Free energy of the three-state Potts antiferromagnet on a two-dimensional net with coordination 5 and 6

The infinite net has sites A, B and C in each cell (x,y). The bonds are A–B, A–B(−1,0), A–B(0,−1), A–C, A–C(0,−1), B–B(0,1), B–C, C–C(0,1) and their translates, where a bare letter means cell 0. Each site has one of the colours a, b, c, and δᵢⱼ is 1 for equal colours and 0 otherwise. The Boltzmann weight has a factor (3/5)^δᵢⱼ for each bond. Z sums these weights on a box of N sites with free boundaries. Bound p = lim (ln Z)/N, which is −βf per site.

Bounds are rounded outwards (lower ones down, upper ones up). Gaps and percentages come from the printed numbers.

The best product state found is uniform. By Gibbs–Bogoliubov, p is at least any state's entropy plus its mean log weight, here ln 3 + (8/9) ln(3/5), so p ≥ 0.6445.

Order the sites by y, then x, then letter, and write the weight as a product of one factor W per site, which depends on that site and on a few earlier ones, its shield. Summing over the last site turns its W into a number R(shield), and so on backwards, so each site multiplies Z by between min R and max R. Moving a positive factor from some sites in one W to their translates in another leaves p unchanged, and can make R more even. Each site is numbered 0, and its shield 1, 2, … is the first k of its list, but always includes those before the semicolon, with which it interacts.
A: B(−1,0), C(0,−1), B(0,−1); B(1,−1), C(1,−1), C(−1,0), B(2,−1), C(2,−1)
B: A, B(0,−1); C(0,−1), B(1,−1), C(1,−1), B(−1,0), C(−1,0), B(2,−1)
C: B, A, C(0,−1); B(−1,0), C(−1,0), B(1,−1), C(1,−1), B(−2,0)
Shield states are listed up to permuting the colours.

With nothing moved, only the sites that interact with site 0 matter.
A: W = (3/5)^(δ₀₁ + δ₀₂ + δ₀₃), so R(aaa) = 27/125 + 2 = 277/125, R(aab) = R(aba) = R(abb) = 9/25 + 3/5 + 1 = 49/25, R(abc) = 3×3/5 = 9/5.
B: W = (3/5)^(δ₀₁ + δ₀₂), so R(aa) = 9/25 + 2 = 59/25, R(ab) = 2×3/5 + 1 = 11/5.
C: W = (3/5)^(δ₀₁ + δ₀₂ + δ₀₃), so R(aaa) = 27/125 + 2 = 277/125, R(aab) = R(aba) = R(abb) = 9/25 + 3/5 + 1 = 49/25, R(abc) = 3×3/5 = 9/5.
Hence 9/5 × 11/5 × 9/5 ≤ e^(3p) ≤ 277/125 × 59/25 × 277/125, and 0.654 ≤ p ≤ 0.817.

At k = 2, move factors from 2,3 of A to 0,1 of C; 1,2 of B to 0,3 of A; 2,3 of C to 0,2 of A and 1,2 of C to 0,1 of B.
A: W = (3/5)^(δ₀₁ + δ₀₂ + δ₀₃) · (9/10)^δ₂₃ · (15/14)^δ₀₃ · (12/11)^δ₀₂, so R(aaa) = 0.227 + 2×0.900 = 2.027, R(aab) = 0.393 + 0.643 + 1 = 2.036, R(aba) = 0.3857 + 0.6545 + 1 ≈ 2.040, R(abb) = 0.540 + 0.379 + 0.900 = 1.819, R(abc) = 0.6000 + 0.6545 + 0.6429 ≈ 1.897.
B: W = (3/5)^(δ₀₁ + δ₀₂) · (14/15)^δ₁₂ · (28/27)^δ₀₁, so R(aa) = 0.3484 + 2×0.9333 = 2.215, R(ab) = 0.622 + 0.600 + 1 = 2.222.
C: W = (3/5)^(δ₀₁ + δ₀₂ + δ₀₃) · (10/9)^δ₀₁ · (11/12)^δ₂₃ · (27/28)^δ₁₂, so R(aaa) = 297/1400 + 2×99/112 = 99/50, R(aab) = 27/70 + 81/140 + 27/28 = 27/14, R(aba) = 2/5 + 3/5 + 1 = 2, R(abb) = 11/18 + 33/100 + 11/12 = 418/225, R(abc) = 2/3 + 2×3/5 = 28/15.
Hence, rounding outwards, 1.818 × 2.215 × 418/225 ≤ e^(3p) ≤ 2.041 × 2.223 × 2, and 0.670 ≤ p ≤ 0.736.

At k = 3, move factors from 2,3 of A to 0,1 of C; 1,2 of B to 0,3 of A; 2,3 of B to 1,0 of C; 2,3 of C to 0,2 of A; 1,2 of C to 0,1 of B and 1,3 of C to 0,3 of B.
A: W = (3/5)^(δ₀₁ + δ₀₂ + δ₀₃) · (28/31)^δ₂₃ · (31/29)^δ₀₃ · (15/14)^δ₀₂, so R(aaa) = 0.2234 + 2×0.9032 ≈ 2.030, R(aab) = 0.386 + 0.641 + 1 = 2.027, R(aba) = 0.385 + 0.643 + 1 = 2.028, R(abb) = 0.5419 + 0.3724 + 0.9032 ≈ 1.818, R(abc) = 0.600 + 0.643 + 0.641 = 1.884.
B: W = (3/5)^(δ₀₁ + δ₀₂) · (29/31)^δ₁₂ · (90/89)^δ₂₃ · (18/17)^(δ₀₁ + δ₀₃), so R(aaa) = 0.382 + 2×0.946 = 2.274, R(aab) = 0.357 + 0.991 + 0.935 = 2.283, R(aba) = 0.673 + 0.600 + 1 = 2.273, R(abb) = 2×0.6424 + 1.0112 = 2.296, R(abc) = 0.635 + 0.600 + 1.059 = 2.294.
C: W = (3/5)^(δ₀₁ + δ₀₂ + δ₀₃) · (31/28)^δ₀₁ · (89/90)^δ₀₁ · (14/15)^δ₂₃ · (17/18)^(δ₁₂ + δ₁₃), so R(aaa) = 0.1969 + 2×0.8325 ≈ 1.862, R(aab) = R(aba) = 0.372 + 0.567 + 0.944 = 1.883, R(abb) = 0.613 + 0.336 + 0.933 = 1.882, R(abc) = 0.657 + 2×0.600 = 1.857.
Hence, rounding outwards, 1.817 × 2.272 × 1.856 ≤ e^(3p) ≤ 2.030 × 2.297 × 1.884, and 0.678 ≤ p ≤ 0.725.

At k = 5, move factors from 1,2 of A to 0,5 of B; 1,3 of A to 0,4 of B; 2,3 of A to 0,1 of C; 1,2 of B to 0,3 of A; 2,3 of C to 0,2 of A; 1,2 of C to 0,1 of B and 1,3 of C to 0,3 of B.
A: W = (3/5)^(δ₀₁ + δ₀₂ + δ₀₃) · (16/17)^δ₁₂ · (31/33)^δ₁₃ · (18/19)^δ₂₃ · (18/17)^δ₀₃ · (15/14)^δ₀₂. The 41 sums run from R(abcaa) = 0.600 + 0.643 + 0.635 = 1.878 to R(abbaa) = 0.5684 + 0.3869 + 0.9474 ≈ 1.903.
B: W = (3/5)^(δ₀₁ + δ₀₂) · (17/16)^δ₀₅ · (33/31)^(δ₀₁ + δ₀₃ + δ₀₄) · (17/18)^δ₁₂. The 41 sums run from R(aaaaa) = 0.4358 + 2×0.9444 ≈ 2.325 to R(aabbb) = 0.36194 + 1.13713 + 0.94444 ≈ 2.444.
C: W = (3/5)^(δ₀₁ + δ₀₂ + δ₀₃) · (19/18)^δ₀₁ · (14/15)^δ₂₃ · (31/33)^(δ₁₂ + δ₁₃). The 41 sums run from R(abcaa) = 0.633 + 2×0.600 = 1.833 to R(abbaa) = 0.591 + 0.336 + 0.933 = 1.860.
Hence, rounding outwards, 1.878 × 2.324 × 1.833 ≤ e^(3p) ≤ 1.903 × 2.444 × 1.861, and 0.693 ≤ p ≤ 0.720.

Next, arbitrary moved factors are optimized for each side separately, the lower one by a local search. The upper bound is then the Markov entropy decomposition, which replaces the entropy per site by that of a site given its shield. Gaps are relative to Δ = p − 0.6445, the gain over uniformly random states, which is 0.0643 at the midpoint of the best bounds.
k | shield states | p ≥ | p ≤ | gap/Δ | time
2 | 12 | 0.685 | 0.734 | 76% | 0.07 s
3 | 15 | 0.693 | 0.722 | 45% | 0.07 s
4 | 42 | 0.700 | 0.722 | 34% | 0.09 s
5 | 123 | 0.7068 | 0.7103 | 5.4% | 0.1 s
6 | 366 | 0.7082 | 0.7095 | 2.0% | 0.2 s
7 | 1,095 | 0.70851 | 0.70904 | 0.82% | 1 s
8 | 3,282 | 0.70862 | 0.70904 | 0.65% | 8 s

Adding C(1,−1) for A, C(1,−1) for B and C(−1,0) for C at k = 5 divides the gap by 6.3, while adding C(2,−1) for A, B(2,−1) for B and B(−2,0) for C at k = 8 removes 21% of it. The Bethe approximation, 0.7170, lies 12% of Δ above the best upper bound. At k = 6, the upper bound is 0.817 with nothing moved, no better with one-site factors, 0.7125 with pairs, 0.7096 with triples and 0.7095 with four-site factors, as with all factors.

The local distribution that attains the k = 8 upper bound has, uncertified, ⟨δᵢⱼ⟩ = 0.246, against 0.333 in the product state. With the weight (3/5)^(δᵢⱼ) changed to w^(δᵢⱼ), w = 4/7 gives p ≤ 0.67752 and w = 63/100 gives p ≤ 0.74143. As p is convex in ln w, with slope (8/3)⟨δᵢⱼ⟩, chords to p ≥ 0.70862 prove 0.239 ≤ ⟨δᵢⱼ⟩ ≤ 0.253, averaged over bonds. For the entropy s = p − (8/3)⟨δᵢⱼ⟩ ln(3/5) that means 1.034 ≤ s ≤ 1.054, out of ln 3 = 1.099.